Two-electron density-matrix bounds for isothiazole (C₃H₃NS) with C2–H2 at 1.3 Å, (8e, 8o)

The model geometry is planar Cs, with these bond lengths in Å: C1–C2 1.41; C1–C3 1.36; C2–N 1.31; N–S 1.63; C3–S 1.71; C1–H1 1.07; C2–H2 1.08; C3–H3 1.07. Angles: C3–C1–C2 110°, N–C2–C1 116°, H1–C1–C2 125°, H2–C2–C1 125°, H3–C3–C1 129°. From there C2–H2 is set to 1.3 Å, the pieces moving rigidly. H is the Coulomb Hamiltonian of 8 electrons in the 8 natural orbitals of a ¹A′ CASSCF/6-31G solution, with 18 inner orbitals (16 a′, 2 a″) kept full. This finite model is defined by its integrals in double precision, and its lower bounds say nothing about the continuum.

Orbitals (Cs labels; main atomic weights):
1 (a′): σ(N–S); N 2p 48%, S 3p 37%
2 (a′): σ(C2–H2); H2 1s 44%, C2 2p 36%
3 (a″): π(C–C, C–N); C1 2p 40%, C2 2p 35%
4 (a″): π(C2–N, C1–C3); N 2p 46%, C3 2p 28%
5 (a″): π*(C–N, N–S, C–S, C–C); N 2p 33%, C3 2p 28%, C2 2p 20%
6 (a″): π*(C–C, C–N); C1 2p 42%, C2 2p 31%
7 (a′): σ*(C2–H2); H2 1s 54%, C2 2p 26%
8 (a′): σ*(N–S); S 3p 41%, N 2p 35%

The determinant Φ with occupations |22220000⟩ lies at −567.1095 hartree. E is H's lowest singlet eigenvalue, in millihartree (mEh) from there, and −E will be called the correlation energy. How closely does each positivity condition bound E, and what does it forbid?

Energy bounds are rounded outwards (lower ones down, upper ones up). The gaps and percentages that follow come from the printed numbers, and are rounded down where marked ≥.

⟨H⟩ is linear in the one- and two-electron density matrices (the moments), so its minimum under conditions that every state obeys is a lower bound, here certified in interval arithmetic. The minimizing moments are called the optimum. With annihilators a, occupations n = a†a and their total N, ⟨B†B⟩ ≥ 0 for any linear combination B of monomials aa (D), a†a† (Q) or a†a (G). For aaa (T1) or a†aa (T2), the three-electron terms cancel in ⟨B†B + BB†⟩ ≥ 0. The moments are spin-invariant, and obey the sum rules ⟨X(N − 8)⟩ = ⟨XS_z⟩ = 0 for X = 1 or a†a. So the 8 electrons form 10 singlet and 18 triplet pairs, as do the 8 holes. The 580 distinct moments fill blocks of these sizes.
operators | A′ | A″
D, Q, spin 0 | 20 | 16
D, Q, spin 1 | 12 | 16
G, spin 0 | 32 | 32
G, spin 1 | 32 | 32
T1, spin 1/2 | 84 | 84
T1, spin 3/2 | 28 | 28
T2, spin 1/2 | 256 | 256
T2, spin 3/2 | 112 | 112

H couples Φ by V = 112 mEh to a function with occupations |22111100⟩ that lies Δ = 850 above it, so those two alone reach about Δ/2 − √(V² + Δ²/4) = −15. Full CI (900 ¹A′ functions) gives a state Ψ with the leading weights |22220000⟩ 0.891, |22111100⟩ 0.027, |22202000⟩ 0.026, |20220020⟩ 0.014, |22020200⟩ 0.0089, |02220002⟩ 0.0074 and occupations 1.971, 1.962, 1.940, 1.899, 0.102, 0.060, 0.037, 0.029. Ψ proves E ≤ −112.101 and is numerically exact, so a lower bound's gap to that is its own slack. Among cheaper upper bounds, CISD (81 functions) gives −104.1, CISDT (289 functions) gives −104.7 and CISDTQ (611 functions) gives −111.89.

In the ladder, Pauli caps each spin orbital at one electron. An eigenvalue is the least value of a condition's mean square over B with coefficients of norm 1, and the last column has those below −10⁻⁵ of the next two conditions, at each optimum.
conditions | E ≥ | gap | gap over −E | seconds | eigenvalues
D | −3648 | 3535.899 | 3154% | 0.1 | Q −3.0, G −12
D+Pauli | −2553 | 2440.899 | 2177% | 0.1 | Q −1.0, G −6.0
DQ | −911 | 798.899 | 713% | 0.1 | G −3.0, T1 −0.50
DG | −128.37 | 16.269 | 15% | 0.2 | Q −0.033, T1 −0.032
DQG | −125.82 | 13.719 | 12% | 0.2 | T1 −0.012, T2 −0.020
DQG+T1 | −115.82 | 3.719 | 3.3% | 0.6 | T2 −0.0046
DQG+T2 | −112.596 | 0.495 | 0.44% | 3.8 | T1 −0.00001
DQG+T1+T2 | −112.595 | 0.494 | 0.44% | 4.0 | –

D alone lets orbital 2 [σ(C2–H2)] hold 3.96 electrons, and Pauli closes 31% of the D gap.

The D+Pauli optimum violates Q, for example on orbitals 2 [σ(C2–H2)] and 3 [π(C–C, C–N)]. For B = a†₂↑a†₃↑, B†B = (1−n₂↑)(1−n₃↑) = 1 − n₂↑ − n₃↑ + n₂↑n₃↑ has the mean 0.001 in Ψ, but −0.873 in that optimum. In all, Q closes 67% of the D+Pauli gap. Imposing this inequality alone gives E ≥ −2349, or 12% of the gain from Q. All of Q on these 2 orbitals gives E ≥ −2199, or 22% of that gain.

The DQ optimum violates G, for example on orbitals 1 [σ(N–S)], 2 [σ(C2–H2)], 7 [σ*(C2–H2)] and 8 [σ*(N–S)]. Take B₁ = a†₈↑a₇↓ and B₂ = a†₁↑a₂↓.
rounded mean of | Ψ | DQ
B₁†B₁ = n₇↓(1−n₈↑) = n₇↓ − n₇↓n₈↑ | 0.018 | −0.250
B₂†B₂ = (1−n₁↑)n₂↓ = n₂↓ − n₁↑n₂↓ | 0.013 | −0.266
B₁†B₂ = a†₇↓a₈↑a†₁↑a₂↓ = a†₁↑a†₇↓a₈↑a₂↓ | −0.002 | 1.071
The last column's −0.266 for B₂ is already impossible, and the cross term makes it worse. For B = B₁ − B₂, ⟨B†B⟩ = −0.250 − 0.266 − 2×1.071 = −2.658, against 0.035 in Ψ. In all, G closes 98% of the DQ gap. Imposing this 2×2 block alone gives E ≥ −873, or 4.8% of the gain from G. All of G on these 4 orbitals gives E ≥ −840, or 9.0% of that gain.

The DG optimum violates Q, for example on orbitals 3 [π(C–C, C–N)], 4 [π(C2–N, C1–C3)], 5 [π*(C–N, N–S, C–S, C–C)] and 6 [π*(C–C, C–N)]. Take B₁ = a†₆↑a†₆↓, B₂ = a†₅↑a†₅↓, B₃ = a†₄↑a†₄↓ and B₄ = a†₃↑a†₃↓.
rounded mean of | Ψ | DG
B₁†B₁ = (1−n₆↑)(1−n₆↓) = 1 − n₆↑ − n₆↓ + n₆↑n₆↓ | 0.955 | 0.956
B₂†B₂ = (1−n₅↑)(1−n₅↓) = 1 − n₅↑ − n₅↓ + n₅↑n₅↓ | 0.931 | 0.935
B₃†B₃ = (1−n₄↑)(1−n₄↓) = 1 − n₄↑ − n₄↓ + n₄↑n₄↓ | 0.032 | 0.033
B₄†B₄ = (1−n₃↑)(1−n₃↓) = 1 − n₃↑ − n₃↓ + n₃↑n₃↓ | 0.014 | 0.018
B₁†B₂ = a₆↓a₆↑a†₅↑a†₅↓ = a†₅↑a†₅↓a₆↓a₆↑ | 0.015 | 0.021
B₁†B₃ = a₆↓a₆↑a†₄↑a†₄↓ = a†₄↑a†₄↓a₆↓a₆↑ | −0.057 | −0.077
B₁†B₄ = a₆↓a₆↑a†₃↑a†₃↓ = a†₃↑a†₃↓a₆↓a₆↑ | −0.098 | −0.126
B₂†B₃ = a₅↓a₅↑a†₄↑a†₄↓ = a†₄↑a†₄↓a₅↓a₅↑ | −0.161 | −0.170
B₂†B₄ = a₅↓a₅↑a†₃↑a†₃↓ = a†₃↑a†₃↓a₅↓a₅↑ | −0.059 | −0.076
B₃†B₄ = a₄↓a₄↑a†₃↑a†₃↓ = a†₃↑a†₃↓a₄↓a₄↑ | 0.015 | 0.007
For B = B₁ + B₂ + 4B₃ + 4B₄, the last column gives ⟨B†B⟩ = 0.956 + 0.935 + 16×0.033 + 16×0.018 + 2×0.021 − 8×0.077 − 8×0.126 − 8×0.170 − 8×0.076 + 32×0.007 = −0.619, against 0.132 in Ψ. In all, Q closes 16% of the DG gap. Imposing this 4×4 block alone gives E ≥ −127.91, or 18% of the gain from Q. All of Q on these 4 orbitals gives E ≥ −127.72, or 25% of that gain.

The DQG optimum violates T1, for example on orbitals 3 [π(C–C, C–N)], 4 [π(C2–N, C1–C3)], 5 [π*(C–N, N–S, C–S, C–C)] and 6 [π*(C–C, C–N)]. Take B₁ = a₅↑a₃↓a₃↑ and B₂ = a₆↑a₄↑a₃↓ (braces are anticommutators).
rounded mean of | Ψ | DQG
{B₁†, B₁} = n₃↑n₃↓n₅↑ + (1−n₃↑)(1−n₃↓)(1−n₅↑) = 1 − n₃↑ − n₃↓ − n₅↑ + n₃↑n₃↓ + n₃↑n₅↑ + n₃↓n₅↑ | 0.0405 | 0.0372
{B₂†, B₂} = n₃↓n₄↑n₆↑ + (1−n₃↓)(1−n₄↑)(1−n₆↑) | 0.0078 | 0.0010
{B₁†, B₂} = −[n₃↓ + (1−n₃↓)]a†₃↑a†₅↑a₆↑a₄↑ = −a†₃↑a†₅↑a₆↑a₄↑ | −0.0151 | −0.0131
In the last column the cross term's size exceeds the Cauchy–Schwarz limit √(0.0372×0.0010) = 0.0061. For B = B₁ + 2B₂, ⟨B†B + BB†⟩ = 0.0372 + 4×0.0010 − 4×0.0131 = −0.0112, against 0.0113 in Ψ. In all, T1 closes 73% of the DQG gap. Imposing this 2×2 block alone gives E ≥ −125.63, or 1.9% of the gain from T1. All of T1 on these 4 orbitals gives E ≥ −123.40, or 24% of that gain.

The DQG optimum violates T2, for example on orbitals 3 [π(C–C, C–N)], 4 [π(C2–N, C1–C3)], 5 [π*(C–N, N–S, C–S, C–C)] and 6 [π*(C–C, C–N)]. Take B₁ = a†₆↓a₅↑a₃↑ and B₂ = a†₆↓a₆↑a₄↑.
rounded mean of | Ψ | DQG
{B₁†, B₁} = n₃↑n₅↑(1−n₆↓) + (1−n₃↑)(1−n₅↑)n₆↓ = n₆↓ + n₃↑n₅↑ − n₃↑n₆↓ − n₅↑n₆↓ | 0.0412 | 0.0365
{B₂†, B₂} = n₄↑n₆↑(1−n₆↓) + (1−n₄↑)(1−n₆↑)n₆↓ | 0.0076 | 0.0002
{B₁†, B₂} = [(1−n₆↓) + n₆↓]a†₃↑a†₅↑a₆↑a₄↑ = a†₃↑a†₅↑a₆↑a₄↑ | 0.0151 | 0.0131
In the last column the cross term's size exceeds the Cauchy–Schwarz limit √(0.0365×0.0002) = 0.0027. For B = B₁ − 2B₂, ⟨B†B + BB†⟩ = 0.0365 + 4×0.0002 − 4×0.0131 = −0.0151, against 0.0112 in Ψ. In all, T2 closes 96% of the DQG gap. Imposing this 2×2 block alone gives E ≥ −125.54, or 2.1% of the gain from T2. All of T2 on these 4 orbitals gives E ≥ −123.30, or 19% of that gain.

T2 closes 87% of the DQG+T1 gap. Its eigenvalue −0.0046 at that optimum belongs to B = 0.46 n₇↑a₂↑ + 0.45 n₇↓a₂↑ − 0.40 n₂↓a₂↑ − 0.18 a†₂↓a₇↓a₇↑ − 0.16 a†₁↓a₂↓a₂↑ + …

The optima's moments, here and above, are uncertified. In this selection, n with no arrow counts both spins, and S is an orbital's spin.
rounded mean of | Ψ | DQG+T1+T2 | DQG+T1 | DQG | DQ
n₁ | 1.971 | 1.971 | 1.969 | 1.966 | 1.000
n₂ | 1.962 | 1.962 | 1.958 | 1.957 | 1.000
n₃ | 1.940 | 1.940 | 1.939 | 1.931 | 1.000
n₄ | 1.899 | 1.898 | 1.896 | 1.893 | 1.000
n₅ | 0.102 | 0.102 | 0.105 | 0.107 | 1.000
n₆ | 0.060 | 0.060 | 0.062 | 0.070 | 1.000
n₇ | 0.037 | 0.037 | 0.040 | 0.042 | 1.000
n₈ | 0.029 | 0.030 | 0.031 | 0.034 | 1.000
a†₅↑a†₅↓a₄↓a₄↑ | −0.161 | −0.161 | −0.163 | −0.164 | −0.008
a†₇↑a†₇↓a₂↓a₂↑ | −0.123 | −0.124 | −0.127 | −0.135 | 0.020
a†₆↑a†₆↓a₃↓a₃↑ | −0.098 | −0.098 | −0.100 | −0.116 | 0.008
S₃·S₄ | −0.017 | −0.017 | −0.016 | −0.011 | −0.426
S₅·S₆ | −0.017 | −0.017 | −0.015 | −0.010 | −0.384

So −112.595 ≤ E ≤ −112.101. CISD provably holds at least 104.1/125.82 ≥ 82.7% of the correlation energy by DQG, and 104.1/112.595 ≥ 92.4% by DQG+T1+T2.